Ground-state phase diagram of the Ising model on the sodalite net

The infinite sodalite net has sites (2,1,0), (1,2,0), (2,0,1), (0,2,1), (1,0,2), (0,1,2), repeated with periods (2,2,2), (2,−2,2) and (−2,2,2), with metric R² = x² + y² + z². Each site has a spin σ = ±1, and H = Σ J σᵢσⱼ − Σ h σᵢ, counting each pair once, with couplings labelled by symmetry class.

class | R² | example | pairs per site
1 | 2 | (2,1,0) to (1,2,0) | 2
3 | 6 | (1,2,0) to (2,0,1) | 4
4 | 8 | (2,1,0) to (0,1,2) | 2

Bound the ground-state energy per site, E₀, for all real J₁, J₃, J₄ and h.

With spatial averages M = ⟨σ⟩ and C = ⟨σᵢσⱼ⟩, the energy per site is E = −hM + 2J₁C₁ + 4J₃C₃ + 2J₄C₄. An inequality that holds in every state of a small cluster can be averaged over all the cluster's symmetry images. That makes it a linear constraint on these moments in any configuration, periodic or not. Below, a, b, c, … are the values on a cluster's sites, in order, and brackets give the classes of their pairs. A star marks the image under reversal of all spins.

On the pair a (2,1,0), b (0,1,2) [in class 4], L₁ = ⟨(1−a)(1−b)⟩ = 1 − 2M + C₄ ≥ 0.
On (1,2,0), (2,0,1) [in class 3], L₂ = ⟨(1−a)(1−b)⟩ = 1 − 2M + C₃ ≥ 0.
On (2,1,0), (1,2,0) [in class 1], L₃ = ⟨(1−a)(1−b)⟩ = 1 − 2M + C₁ ≥ 0.
On the triangle a (2,1,0), b (1,2,0), c (2,0,1) [ab, ac in class 1; bc in 3], ⟨(b+c−a)²⟩ = 3 − 4C₁ + 2C₃ ≥ 1, as the sum is odd, so L₄ = 1 − 2C₁ + C₃ ≥ 0.
On (2,1,0), (2,0,1), (0,2,1) [ab in 1; ac in 3; bc in 4], (b+c−a)² ≥ 1 gives L₅ = 1 − C₁ − C₃ + C₄ ≥ 0.
On (1,2,0), (2,0,1), (0,1,2) [all pairs in class 3], (a+b+c)² ≥ 1 gives L₆ = 1 + 3C₃ ≥ 0.
On the sites of L₅, (a+b−c)² ≥ 1 gives L₇ = 1 + C₁ − C₃ − C₄ ≥ 0.
On the sites of L₄, (a+b+c)² ≥ 1 gives L₈ = 1 + 2C₁ + C₃ ≥ 0.
On a (2,1,0), b (1,2,0), c (2,0,1), d (0,2,1), e (1,0,2) [ab, ac, bd, ce in 1; ad, ae, bc, de in 3; be, cd in 4], ⟨(a−b−c+d+e)²⟩ = 5 − 8C₁ + 8C₃ − 4C₄ ≥ 1, so L₉ = 1 − 2C₁ + 2C₃ − C₄ ≥ 0.
On the regular hexagon a (2,1,0), b (1,2,0), c (2,0,1), d (0,2,1), e (1,0,2), f (0,1,2) [ab, ac, bd, ce, df, ef in 1; ad, ae, bc, bf, cf, de in 3; af, be, cd in 4], ⟨(a+b+c+d+e+f−1)²⟩ = 7 − 12M + 12C₁ + 12C₃ + 6C₄ ≥ 1, so L₁₀ = 1 − 2M + 2C₁ + 2C₃ + C₄ ≥ 0.
On the sites of L₁₀, ⟨(a+b+c+d+e+f−3)²⟩ = 15 − 36M + 12C₁ + 12C₃ + 6C₄ ≥ 1, so L₁₁ = 7 − 18M + 6C₁ + 6C₃ + 3C₄ ≥ 0.

These and their starred images enclose a polytope with 13 vertices, listed here up to reversal. As E is linear, its least value at a vertex bounds E₀ from below.

vertex | k with Lₖ = 0 | M | C₁ | C₃ | C₄ | E
I | 1, 2, 3, 4, 5, 7, 9 | 1 | 1 | 1 | 1 | 2J₁ + 4J₃ + 2J₄ − h
II | 1, 2, 3, 11 | 2/3 | 1/3 | 1/3 | 1/3 | (2J₁ + 4J₃ + 2J₄ − 2h)/3
III | 2, 3, 6, 7, 8, 9, 10, 11 | 1/3 | −1/3 | −1/3 | 1 | (6J₄ − 2J₁ − 4J₃ − h)/3
IV | 6, 8, 10, 10* | 0 | −1/3 | −1/3 | 1/3 | (2J₄ − 2J₁ − 4J₃)/3
V | 1, 2, 4, 6, 9, 10, 11 | 1/3 | 1/3 | −1/3 | −1/3 | (2J₁ − 4J₃ − 2J₄ − h)/3
VI | 1, 3, 10, 11 | 1/3 | −1/3 | 1/3 | −1/3 | (4J₃ − 2J₁ − 2J₄ − h)/3
VII | 1, 1*, 4, 5, 6, 10, 10* | 0 | 1/3 | −1/3 | −1 | (2J₁ − 4J₃ − 6J₄)/3
VIII | 1, 1*, 3, 3*, 5, 7, 8, 10, 10* | 0 | −1 | 1 | −1 | 4J₃ − 2J₁ − 2J₄

Periodic structures realize these:
I: σ = +1 everywhere.
II: σ = −1 only at (2,0,1), with periods (2,2,2), (2,−2,2), (−2,2,2) (6-site cell).
III: σ = −1 only where z ≡ 1 mod 2 (6-site cell).
IV: σ = −1 only at (2,1,0), (2,0,1), (0,1,2), with periods (2,2,2), (2,−2,2), (−2,2,2) (6-site cell).
V: σ = −1 only where z ≡ 0 mod 4 (12-site cell).
VI: σ = −1 only where 2x + y ≡ 0 mod 4 (12-site cell).
VII: σ = −1 only at (3,2,0), (0,2,1), (1,0,2), (0,1,2), (0,3,2), (0,2,3), with periods (4,0,0), (0,4,0), (0,0,4) (12-site cell).
VIII: σ = −1 only at (1,2,0), (3,2,0), (2,0,1), (0,1,2), (0,3,2), (2,0,3), with periods (4,0,0), (0,4,0), (0,0,4) (12-site cell).

As all 13 are realized, the bound is always exact. A realized vertex is a ground state wherever no adjacent vertex (in brackets) is lower, for example:
VI: 4J₁ + 4J₄ ≥ h (II), J₄ ≥ J₃ (III), J₁ ≥ 2J₃ (V), 8J₃ + h ≥ 4J₁ + 4J₄ (VIII).
VII: 4J₁ + 16J₃ + 12J₄ ≥ 3h (I), 4J₁ + 16J₃ + 12J₄ + 3h ≥ 0 (I*), 2J₄ ≥ J₁ (IV), 4J₄ ≥ h (V), 4J₄ + h ≥ 0 (V*), 2J₃ ≥ J₁ (VIII).
VIII: 4J₁ + 4J₄ ≥ h (I), 4J₁ + 4J₄ + h ≥ 0 (I*), 4J₁ + 12J₄ ≥ 16J₃ + h (III), 4J₁ + 12J₄ + h ≥ 16J₃ (III*), J₁ + 2J₄ ≥ 4J₃ (IV), 4J₁ + 4J₄ ≥ 8J₃ + h (VI), 4J₁ + 4J₄ + h ≥ 8J₃ (VI*), J₁ ≥ 2J₃ (VII).

The last table starts from the box in which each moment has its own range, and admits the Lₖ by cluster size. It counts the region's vertices and those that a structure realizes. The searches whose results were kept took 0.02 s, with candidate clusters and inequalities already listed.

inequalities | vertices | realized | relative volume
none | 16 | 2 | 15.2
up to 2 sites | 9 | 3 | 3.80
up to 3 sites | 13 | 8 | 1.31
up to 5 sites | 11 | 8 | 1.13
up to 6 sites | 13 | 13 | 1.00